A ground-state bootstrap for a spin-½ chain with XIZ, ZIX, XYY, YYX and YXY terms

Each site n ∈ ℤ has a spin ½, with Pauli matrices Xₙ, Yₙ, Zₙ, and

H = Σₙ [−XₙZₙ₊₂ − ZₙXₙ₊₂ − 0.5 (XₙYₙ₊₁Yₙ₊₂ + YₙYₙ₊₁Xₙ₊₂) + YₙXₙ₊₁Yₙ₊₂].

Without a trial state, bound ⟨ZₙXₙ₊₂⟩ and the energy per site, e, in every translation-invariant ground state.

Bounds are rounded outwards (lower ones down, upper ones up). Widths and percentages come from the printed bounds.

A ground state is stationary and no local operator A can lower its energy, so ⟨[H, A]⟩ = 0 and ⟨A†[H, A]⟩ ≥ 0. Here

[H, Xₙ] = 2i(−Xₙ₋₂Yₙ − YₙXₙ₊₂ + 0.5Xₙ₋₂Yₙ₋₁Zₙ − Yₙ₋₂Xₙ₋₁Zₙ + 0.5Xₙ₋₁ZₙYₙ₊₁ + 0.5Yₙ₋₁ZₙXₙ₊₁ − ZₙXₙ₊₁Yₙ₊₂ + 0.5ZₙYₙ₊₁Xₙ₊₂),
[H, Yₙ] = 2i(Xₙ₋₂Xₙ − Zₙ₋₂Zₙ + XₙXₙ₊₂ − ZₙZₙ₊₂ − 0.5Yₙ₋₂Yₙ₋₁Zₙ + Yₙ₋₁ZₙYₙ₊₁ − 0.5ZₙYₙ₊₁Yₙ₊₂),
[H, Zₙ] = 2i(Zₙ₋₂Yₙ + YₙZₙ₊₂ − 0.5Xₙ₋₂Yₙ₋₁Xₙ + Yₙ₋₂Xₙ₋₁Xₙ + 0.5Yₙ₋₂Yₙ₋₁Yₙ − 0.5Xₙ₋₁XₙYₙ₊₁ − 0.5Yₙ₋₁XₙXₙ₊₁ − Yₙ₋₁YₙYₙ₊₁ + XₙXₙ₊₁Yₙ₊₂ − 0.5XₙYₙ₊₁Xₙ₊₂ + 0.5YₙYₙ₊₁Yₙ₊₂).

A semidefinite program over locally translation-invariant density matrices on four spins gives only ⟨ZₙXₙ₊₂⟩ ≥ −1. Each line adds one equation, or the real part of one inequality, rescaled and with its strings translated to the origin. It was picked for its gain and brevity, from up to 12 violated ones tried at that step. Its value at the previous optimum and the program's new bound follow. Any last steps that gained almost nothing are left out.
- A = Y₁Y₂: ⟨4X₁Z₃ + 4Z₁X₃ + X₁Y₂Y₃ − 2Y₁X₂Y₃ + Y₁Y₂X₃⟩ ≥ 0 (was −4.00), and still ⟨ZₙXₙ₊₂⟩ ≥ −1.
- A = X₁Y₂: ⟨X₁Z₂ + Z₁X₃ + 2X₁X₂X₃ − 2Y₁Y₂X₃ − 2Z₁X₂Z₃ + 2X₁X₂X₄ − 2X₁Z₂Z₄ − 2X₁Y₃Y₄ + X₁Y₂Z₃Y₄ − X₁Z₂Y₃Y₄ − 2Y₁X₂Z₃Y₄⟩ = 0 (was −2.00), and now ⟨ZₙXₙ₊₂⟩ ≥ −0.857.
- A = X₁X₂ + 3iX₁Y₂: ⟨24X₁ − 58X₁Z₃ − 58Z₁X₃ − 29X₁Y₂Y₃ + 26Y₁X₂Y₃ − 11Y₁Y₂X₃ + 12Z₁Z₂X₃ + 12X₁Z₃Z₄ + 6X₁Y₂Y₃Z₄ − 12Y₁X₂Y₃Z₄⟩ ≤ 0 (was 8.25), and now ⟨ZₙXₙ₊₂⟩ ≥ −0.806.
- A = Y₁X₂: ⟨Z₁X₂ + X₁Z₃ + 2X₁X₂X₃ − 2X₁Y₂Y₃ − 2Z₁X₂Z₃ − 2Y₁Y₂X₄ + 2X₁X₃X₄ − 2Z₁Z₃X₄ − Y₁Y₂Z₃X₄ − 2Y₁Z₂X₃Y₄ + Y₁Z₂Y₃X₄⟩ = 0 (was 1.53), and now ⟨ZₙXₙ₊₂⟩ ≥ −0.786.

Starting afresh from ⟨ZₙXₙ₊₂⟩ ≤ 1:
- A = X₁Y₂: ⟨X₁Z₂ + Z₁X₃ + 2X₁X₂X₃ − 2Y₁Y₂X₃ − 2Z₁X₂Z₃ + 2X₁X₂X₄ − 2X₁Z₂Z₄ − 2X₁Y₃Y₄ + X₁Y₂Z₃Y₄ − X₁Z₂Y₃Y₄ − 2Y₁X₂Z₃Y₄⟩ = 0 (was 1.00), and still ⟨ZₙXₙ₊₂⟩ ≤ 1.
- A = Y₁X₂: ⟨Z₁X₂ + X₁Z₃ + 2X₁X₂X₃ − 2X₁Y₂Y₃ − 2Z₁X₂Z₃ − 2Y₁Y₂X₄ + 2X₁X₃X₄ − 2Z₁Z₃X₄ − Y₁Y₂Z₃X₄ − 2Y₁Z₂X₃Y₄ + Y₁Z₂Y₃X₄⟩ = 0 (was −0.16), and still ⟨ZₙXₙ₊₂⟩ ≤ 1.
- A = Z₁Y₂: ⟨X₁X₂ + 2Y₁Y₂ + X₁X₃ − Y₁Y₃ − 2X₁Z₂X₃ − 2Y₁Y₂Z₃ + 2Z₁Z₂Z₃ − 2Z₁X₂X₄ + 2Z₁Z₂Z₄ − 2Z₁Y₃Y₄ + X₁Y₂X₃Y₄ − 2Y₁X₂X₃Y₄ − Y₁Y₂Y₃Y₄ + Z₁Z₂Y₃Y₄⟩ = 0 (was 0.14), and still ⟨ZₙXₙ₊₂⟩ ≤ 1.
- A = Y₁Z₂: ⟨X₁X₂ + 2Y₁Y₂ + X₁X₃ − Y₁Y₃ − 2X₁Z₂X₃ − 2Z₁Y₂Y₃ + 2Z₁Z₂Z₃ − 2Y₁Y₂Z₄ − 2X₁X₃Z₄ + 2Z₁Z₃Z₄ − 2Y₁X₂X₃Y₄ + Y₁X₂Y₃X₄ − Y₁Y₂Y₃Y₄ + Y₁Y₂Z₃Z₄⟩ = 0 (was −0.50), and now ⟨ZₙXₙ₊₂⟩ ≤ 0.997.

Starting afresh from e ≤ 2.321:
- A = Y₁Y₂: ⟨4X₁Z₃ + 4Z₁X₃ + X₁Y₂Y₃ − 2Y₁X₂Y₃ + Y₁Y₂X₃⟩ ≥ 0 (was −8.06), and now e ≤ 0.614.
- A = Z₁: ⟨2X₁Z₃ + 2Z₁X₃ + 3X₁Y₂Y₃ − 6Y₁X₂Y₃ + 3Y₁Y₂X₃⟩ ≥ 0 (was −6.14), and now e ≤ 0.001.

The state may be averaged over complex conjugation and over the Pauli strings that commute with H, which settles many equations. With the remaining ones that fit the window (for single strings A within it), and the inequalities of all A on k adjacent spins, the bounds are as follows. Widths are those of e, relative to the estimate |e| ≈ 1.62479 from the trial state below.

spins | k | equations | ⟨ZₙXₙ₊₂⟩ | e | width / |e| | time
3 | 1 | 1 | −0.929 to 1 | −2.661 to 0.001 | 164% | 0.06 s
4 | 2 | 5 | −0.679 to 0.997 | −2.321 to 0.001 | 143% | 0.2 s
5 | 3 | 22 | −0.196 to 0.697 | −1.7769 to −0.638 | 70% | 2 s
6 | 3 | 92 | −0.145 to 0.665 | −1.730 to −0.650 | 66% | 25 s

A matrix-product state of bond dimension 32 has ⟨ZₙXₙ₊₂⟩ = 0.5264 and proves e ≤ −1.62479. On five spins:

conditions | ⟨ZₙXₙ₊₂⟩
equations only | −0.707 to 0.707
equations, k = 1 | −0.636 to 0.707
equations, k = 2 | −0.590 to 0.707
equations, k = 3 | −0.196 to 0.697
e ≤ −1.62479 only | 0.150 to 0.695
equations, k = 3, e ≤ −1.62479 | 0.236 to 0.668

The interval from commutators, of width 0.893, is 1.6 times wider than the one from the trial energy, of width 0.545. On five spins positivity alone gives e ≥ −1.7842, and commutators raise that to −1.7769, closing about 5% of its gap to −1.62479. Without a trial state, the best bounds are −0.145 ≤ ⟨ZₙXₙ₊₂⟩ ≤ 0.665 and −1.730 ≤ e ≤ −0.650. They come from the first table's row for six spins. The programs' certificates are not printed.